Anisotropic two-mode Rabi model: which of two sectors lies lower

A doublet (σz = ±1, σ₊ = σ₋† = |↑⟩⟨↓|) couples to untruncated oscillators a and b. In units of a's quantum,
H = a†a + b†b + 2.5σz + 0.2(abσ₊ + a†b†σ₋) + 0.1(a†b†σ₊ + abσ₋).
E₁ is the lowest energy among the states that H connects to |0,0,↓⟩ (no quanta in a, none in b), and E₂ the same for |0,1,↓⟩. Enclose E₂ − E₁.

Bounds are rounded outwards (lower ones down, upper ones up), and pivots are rounded down. Gaps come from the printed numbers.

First sector. abσ₊ annihilates |0,0,↓⟩, and a†b†σ₊ and a†b†σ₋ alternately generate |0,0,↓⟩, |1,1,↑⟩, |2,2,↓⟩, |3,3,↑⟩, |4,4,↓⟩, …. In this chain d(n) = ⟨n|H|n⟩ and β(n) = ⟨n−1|H|n⟩², counting sites from 0.
|2j,2j,↓⟩: d(2j) = 2j + 2j − 2.5 = 4j − 2.5, β(2j) = 0.04(2j)².
|2j+1,2j+1,↑⟩: d(2j+1) = (2j+1) + (2j+1) + 2.5 = 4j + 4.5, β(2j+1) = 0.01(2j+1)².
Thus d = −2.5, 4.5, 1.5, 8.5, 5.5, 12.5, 9.5, 16.5, … and β = 0, 0.01, 0.16, 0.09, 0.64, 0.25, 1.44, 0.49, ….

Second sector. abσ₊ annihilates |0,1,↓⟩, and a†b†σ₊ and a†b†σ₋ alternately generate |0,1,↓⟩, |1,2,↑⟩, |2,3,↓⟩, |3,4,↑⟩, |4,5,↓⟩, ….
|2j,2j+1,↓⟩: d(2j) = 2j + (2j+1) − 2.5 = 4j − 1.5, β(2j) = 0.04(2j+1)(2j).
|2j+1,2j+2,↑⟩: d(2j+1) = (2j+1) + (2j+2) + 2.5 = 4j + 5.5, β(2j+1) = 0.01(2j+2)(2j+1).
Thus d = −1.5, 5.5, 2.5, 9.5, 6.5, 13.5, 10.5, 17.5, … and β = 0, 0.02, 0.24, 0.12, 0.8, 0.3, 1.68, 0.56, ….

In the first sector, ψ = (50, −1) has Σψ² = 2501 and Σdψ² = −6250 + 4.5 = −6245.5, and the links subtract 2(50√0.01) ≥ 10, so ⟨H⟩ ≤ (−6245.5 − 10)/2501 ≤ −2.501. For any weight q > 0, a link can lower the energy by at most qψ(n)² + (β/q)ψ(n−1)², by a completed square. So H ≥ diag R, with R(n) = d(n) − q(n) − β(n+1)/q(n+1) and q(0) = 0. In the second sector, q(2j) = 1.25(2j+1) and q(2j+1) = 1.25(2j+2) give, for n ≥ 1,
R(2j) = 4j − 1.5 − 1.25(2j+1) − 0.008(2j+1) = 1.484j − 2.758,
R(2j+1) = 4j + 5.5 − 1.25(2j+2) − 0.032(2j+2) = 1.436j + 2.936.
Beyond site 3, R(n) ≥ R(4) = 0.21 ≥ x = −1.504, so there the pivots of H − x, eliminated inwards by p(n) = d(n) − x − β(n+1)/p(n+1), are at least q(n). From q(4) = 6.25, rounding down:
p(3): 11.004 − 0.8/6.25 → 10.876
p(2): 4.004 − 0.12/10.876 → 3.992
p(1): 7.004 − 0.24/3.992 → 6.943
p(0): 0.004 − 0.02/6.943 → 0.001
All are positive, so E₂ ≥ −1.504 > −2.501 ≥ E₁.

Conversely, for E₂, ψ = (50, −1) has Σψ² = 2501 and Σdψ² = −3750 + 5.5 = −3744.5, and the links subtract 2(50√0.02) ≥ 14.1, so ⟨H⟩ ≤ (−3744.5 − 14.1)/2501 ≤ −1.502. For E₁, q(2j) = 1.6(2j) and q(2j+1) = 1.6(2j+1) give
R(2j) = 4j − 2.5 − 1.6(2j) − 0.00625(2j+1) = 0.7875j − 2.50625,
R(2j+1) = 4j + 4.5 − 1.6(2j+1) − 0.025(2j+2) = 0.75j + 2.85.
Beyond site 3, R(n) ≥ R(4) = −0.93125 ≥ x = −2.503, and from q(4) = 6.4:
p(3): 11.003 − 0.64/6.4 → 10.903
p(2): 4.003 − 0.09/10.903 → 3.994
p(1): 7.003 − 0.16/3.994 → 6.962
p(0): 0.003 − 0.01/6.962 → 0.001
Hence 0.997 ≤ E₂ − E₁ ≤ −1.502 + 2.503 = 1.001.

With more digits, and the two gaps' sum relative to the splitting of about 0.999:
last site kept | E₁ | E₂ | both gaps/splitting | decided | time
1 | [−2.501439, −2.501428] | [−1.502883, −1.502855] | 3.9e-5 | yes | 7 ms
2 | [−2.501436522, −2.501436482] | [−1.50288079, −1.50288063] | 2.0e-7 | yes | 6 ms
3 | [−2.5014364993, −2.5014364990] | [−1.5028806996, −1.5028806987] | 1.2e-9 | yes | 6 ms
So 0.9985557994 ≤ E₂ − E₁ ≤ 0.9985558006 from the last row, against 1 without the coupling. The last row's upper states have ⟨a†a⟩ ≈ 2.10e-4, ⟨b†b⟩ ≈ 2.10e-4 and ⟨σz⟩ ≈ −1.000, against ⟨a†a⟩ ≈ 4.27e-4, ⟨b†b⟩ ≈ 1.00 and ⟨σz⟩ ≈ −0.999 (uncertified).

With the couplings scaled by λ:
λ | E₂ − E₁
0.25 | [0.9999, 1.0000]
0.5 | [0.9996, 0.9997]
0.75 | [0.9991, 0.9992]
1 | [0.9985, 0.9986]
1.25 | [0.9977, 0.9978]
1.5 | [0.9967, 0.9968]
2 | [0.9940, 0.9941]